Deep tunnelling of SiD₃ in (chlorodifluoromethyl)silane

The SiD₃ group of (chlorodifluoromethyl)silane (SMILES FC(F)([SiH3])Cl) turns about its Si–C bond. In cm⁻¹, on 2π-periodic functions,

H = −1.51 d²/dφ² + V, V = 872(1 − cos 3φ)/2 + 10(1 − cos 6φ)/2.

V was fitted to MP2/def2-TZVP energies along a relaxed scan, and F = 1.51 comes from the reduced moment of inertia; the rounded numbers define H.

The ground state, of energy E₀, has period 2π/3. The lowest level whose state gains a phase exp(2πi/3) over that angle lies higher by δ. Bound δ without subtracting two energies. All claims are about this model, not about experiment.

Bounds on E₀, δ and the integrals M and R are rounded outwards (lower ones down, upper ones up), but the tabulated q± and ψ± to the nearest. Ratios, percentages and bounds on δ come from the printed numbers.

Put θ = 3φ, let ψ be the ground state, and write M = ∫ψ² dθ and R = ∫ψ⁻² dθ over one period. Write the other state as fψ, with f(θ + 2π) = exp(2πi/3)f(θ). Then δ = min 13.59∫ψ²|f′|²/∫ψ²|f|². Over any period f changes by √3|f|, so by Cauchy–Schwarz 3|f|² ≤ R∫ψ²|f′|², and δ ≥ 40.77/(MR). Since 4·10 < 872, V rises all the way from θ = 0 to π, and ψ falls. Now try f = 1 + (exp(2πi/3) − 1)t, with t(θ) = R⁻¹∫₀^θ ψ⁻². It has |f|² = 1 − 3t(1 − t), and ψ²t ≤ θ/R up to π, so ∫ψ²|f|² ≥ M − 3π²/R and δ ≤ 40.77/(MR − 3π²).

A rough E₀ is enough. With c = cos θ, exp(3.96c) has local energy 232.8871 − 382.1836c + 203.1129c² ≥ 53.1, which is Barta's lower bound. The state cos^16(θ/2) has ⟨c⟩ = 16/17 and energy 13.59·16²/124 + 872/34 + 10·33/(17·18) ≈ 28.06 + 25.65 + 1.08. So 53.1 ≤ E₀ ≤ 54.8.

Start at the barrier top with ψ = 1, ψ′ = 0, and follow ψ″ = qψ, q = (V − E₀)/13.59, into the well. By Sturm's comparison a larger q makes ψ larger. On 6 steps of 30°, use q₊ = (max V − 53.1)/13.59 or q₋ = (min V − 54.8)/13.59, with values of ψ± at each step's end:

θ | V | q₋ | q₊ | ψ₋ | ψ₊
180° to 150° | 872.0 to 816.1 | 56.02 | 60.26 | 25.2 | 29.1
150° to 120° | 816.1 to 661.5 | 44.64 | 56.14 | 882 | 1500
120° to 90° | 661.5 to 446.0 | 28.79 | 44.77 | 16400 | 52800
90° to 60° | 446.0 to 225.5 | 12.56 | 28.91 | 132000 | 989000
60° to 30° | 225.5 to 60.9 | 0.4498 | 12.69 | 391000 | 7970000
30° to 0° | 60.9 to 0.0 | −4.032 | 0.5749 | held | 2.40×10⁷

The first entries are cosh(7.485π/6) and cosh(7.763π/6). ψ₋ is held constant from the step on which it would turn down, since the true ψ keeps rising. Integrating exactly, M ≤ 2∫ψ₊² ≤ 3.01×10¹⁴ and R ≤ 2∫ψ₋⁻² ≤ 0.2673, which already proves δ ≥ 5.06×10⁻¹³ cm⁻¹. The table refines the steps, and its starred rows use 54.692 ≤ E₀ ≤ 54.693, from 15 plane waves and a Schur complement.

steps | M | R | δ | upper/lower | time
6 | [2.41×10¹¹, 3.01×10¹⁴] | [0.2576, 0.2673] | [5.06×10⁻¹³, 6.57×10⁻¹⁰] | 1300 | 1 ms
20 | [3.77×10¹², 3.28×10¹³] | [0.2577, 0.2590] | [4.79×10⁻¹², 4.20×10⁻¹¹] | 8.8 | 3 ms
100 | [8.86×10¹², 1.45×10¹³] | [0.25786, 0.25827] | [1.08×10⁻¹¹, 1.79×10⁻¹¹] | 1.66 | 8 ms
500 | [1.04×10¹³, 1.23×10¹³] | [0.25790, 0.25821] | [1.28×10⁻¹¹, 1.53×10⁻¹¹] | 1.20 | 40 ms
2500 | [1.08×10¹³, 1.19×10¹³] | [0.25791, 0.25820] | [1.32×10⁻¹¹, 1.47×10⁻¹¹] | 1.11 | 200 ms
2500* | [1.088×10¹³, 1.107×10¹³] | [0.2581696, 0.2581752] | [1.426×10⁻¹¹, 1.452×10⁻¹¹] | 1.018 | 200 ms
20000* | [1.0961×10¹³, 1.0985×10¹³] | [0.25817193, 0.25817277] | [1.4375×10⁻¹¹, 1.4408×10⁻¹¹] | 1.0023 | 1.4 s

At 2500 steps the rough E₀ accounts for 83% of ln(upper/lower). In the end E₀ is known to 0.001 cm⁻¹ and δ to 3.3×10⁻¹⁴, or 0.23% of itself; subtraction would need both levels to 16 digits (uncertified, it gives 1.4392×10⁻¹¹). Half a tunnelling period of the SiD₃ group in (chlorodifluoromethyl)silane is about 1.2 s. Mathieu's deep-well formula 81.54·√(2/π)·s^(3/4)·exp(−4√s), with s = 872/13.59 ≈ 64.1648 and the term 10(1 − cos 6φ)/2 ignored, gives 1.79×10⁻¹¹, or 1.25 times the lower bound.

Gaps and ratios use the printed bounds unless stated. Intermediate decimals and uncertified values are each rounded from full precision. The final bounds are the row with 20000 steps, and the worked staircase is the first row.